Rydberg blockade on an 11-site patch of the square lattice, at detuning Δ = 1.5

11 atoms sit on a square grid of spacing 1 (dots are empty):
  .  .  .  1
  .  2  3  4
  .  5  6  7
  8  9 10 11
A radius of 1.2 blockades 14 pairs: 1–4, 2–3, 2–5, 3–4, 3–6, 4–7, 5–6, 5–9, 6–7, 6–10, 7–11, 8–9, 9–10, 10–11. No such pair may be doubly excited. In units of half the Rabi frequency, H = −Σ σˣᵢ − Δk on the allowed configurations, where k counts excited atoms and Δ = 1.5. Bound the lowest energy E₀.

Bounds, including those on Hψ/ψ, ⟨k⟩ and the cliques' levels, are rounded outwards (lower ones down, upper ones up). Widths come from the printed bounds.

Keeping the blockade only inside the cliques {1,4}, {2,3}, {5}, {6,10}, {7,11}, {8,9} enlarges the space, which can only lower the energy. Each clique is then a superatom whose drive grows as √size, with lowest level −(1.5 + √(2.25 + 4×2))/2 > −2.351 and −(1.5 + √(2.25 + 4×1))/2 = −2, so E₀ ≥ −5×2.351 − 2 = −13.755.

Off-diagonal elements are ≤ 0, so E₀ ≥ min Hψ/ψ for any ψ > 0 (Barta). The N(k) configurations with k excitations leave at most F(k) atoms free to be excited. Take ψ = 1.25ᵏ. Then Hψ/ψ (last column) is lowest for an excited set that leaves the most free:
k | N | such a set | its free atoms | F | −k/1.25 − 1.5k − 1.25F ≥
0 | 1 | {} | {1…11} | 11 | −13.75
1 | 11 | {1} | {2,3,5…11} | 9 | −13.55
2 | 41 | {1,8} | {2,3,5,6,7,10,11} | 7 | −13.35
3 | 65 | {1,2,8} | {6,7,10,11} | 4 | −11.9
4 | 45 | {1,3,5,8} | {7,10,11} | 3 | −12.95
5 | 12 | {1,3,5,7,8} | {10} | 1 | −12.75
6 | 1 | {1,3,5,7,8,10} | {} | 0 | −13.8
So this ψ gives E₀ ≥ −13.80. From above, ψ = 2ᵏ weights the rows by N×4ᵏ ≈ 1, 44, 656, 4160, 11,520, 12,288, 4096. The unrounded weights give ⟨k⟩ ≥ 4.453, so E₀ ≤ −(1.5 + 2/2)⟨k⟩ ≤ −11.13.

Now let ψ be any function of k. Barta gives E₀ ≥ −12.82 if every ratio r(k) = ψ(k+1)/ψ(k) has F(k)r(k) ≤ 12.82 − 1.5k − k/r(k−1). Rounding each down:
  r(0) = 12.82/11 → 1.165
  r(1) = (12.82 − 1.5 − 1/1.165)/9 → 1.162
  r(2) = (12.82 − 3 − 2/1.162)/7 → 1.156
  r(3) = (12.82 − 4.5 − 3/1.156)/4 → 1.431
  r(4) = (12.82 − 6 − 4/1.431)/3 → 1.341
  r(5) = (12.82 − 7.5 − 5/1.341)/1 → 1.591
and finally 12.82 − 9 − 6/1.591 ≈ 0.049 ≥ 0. This is a tridiagonal eigenproblem with squared off-diagonals (k+1)F(k) = 11, 18, 21, 16, 15, 6. Rayleigh's upper bound replaces F(k) by its mean (k+1)N(k+1)/N(k), giving 11, 2²×41/11 ≈ 14.9, 3²×65/41 ≈ 14.3, 4²×45/65 ≈ 11.1, 5²×12/45 ≈ 6.67, 6²×1/12 ≈ 3.00.

Or each excited atom brings its own factor:
atoms | neighbours | factor | true occupation ≈
1, 8 | 1: {4} | 1.45 | 0.80
2, 11 | 2: {3,5} | 0.89 | 0.01
3, 5, 7, 10 | 3: {2,4,6} | 1.45 | 0.78
4, 9 | 4: {1,3,7} | 0.89 | 0.001
6 | 6: {3,5,7,10} | 0.89 | 0.001
Of the 176 configurations, none is worse than the first of these three:
  none excited, all free: −6×1.45 − 5×0.89 ≥ −13.150
  {1,3,5,7,8,10} excited, none free: −9 − 6/1.45 ≥ −13.138
  {2,4,6,9,11} excited, none free: −7.5 − 5/0.89 ≥ −13.118
So E₀ ≥ −13.150, against −13.80 with one factor.

Barta's and Rayleigh's bounds, each optimized separately, with parameters counted after symmetry and widths relative to the 3.0412 that driving provably gains below −9:
  ψ(k), from the two tridiagonal eigenvalues (6 parameters): [−12.8120, −11.2309], 52%
  a factor per excited atom (5 parameters): [−13.1370, −12.0386], 36%
  × a function of k (10 parameters): [−12.5605, −12.0391], 17%
  × a factor per free atom (14 parameters): [−12.0989, −12.0411], 1.9%
  × pair factors at distance 2 in the blockade graph (20 parameters): [−12.0767, −12.0411], 1.2%
  eigenvector (all 176 configurations): [−12.0413, −12.0412]

Eigenvectors also give E₀ ≥ −10.89 at Δ = 1.25 and −13.2496 at 1.75. By concavity in Δ, the ground state's ⟨k⟩ lies between 4(12.0412 − 10.89) = 4.6048 and 4(13.2496 − 12.0412) = 4.8336.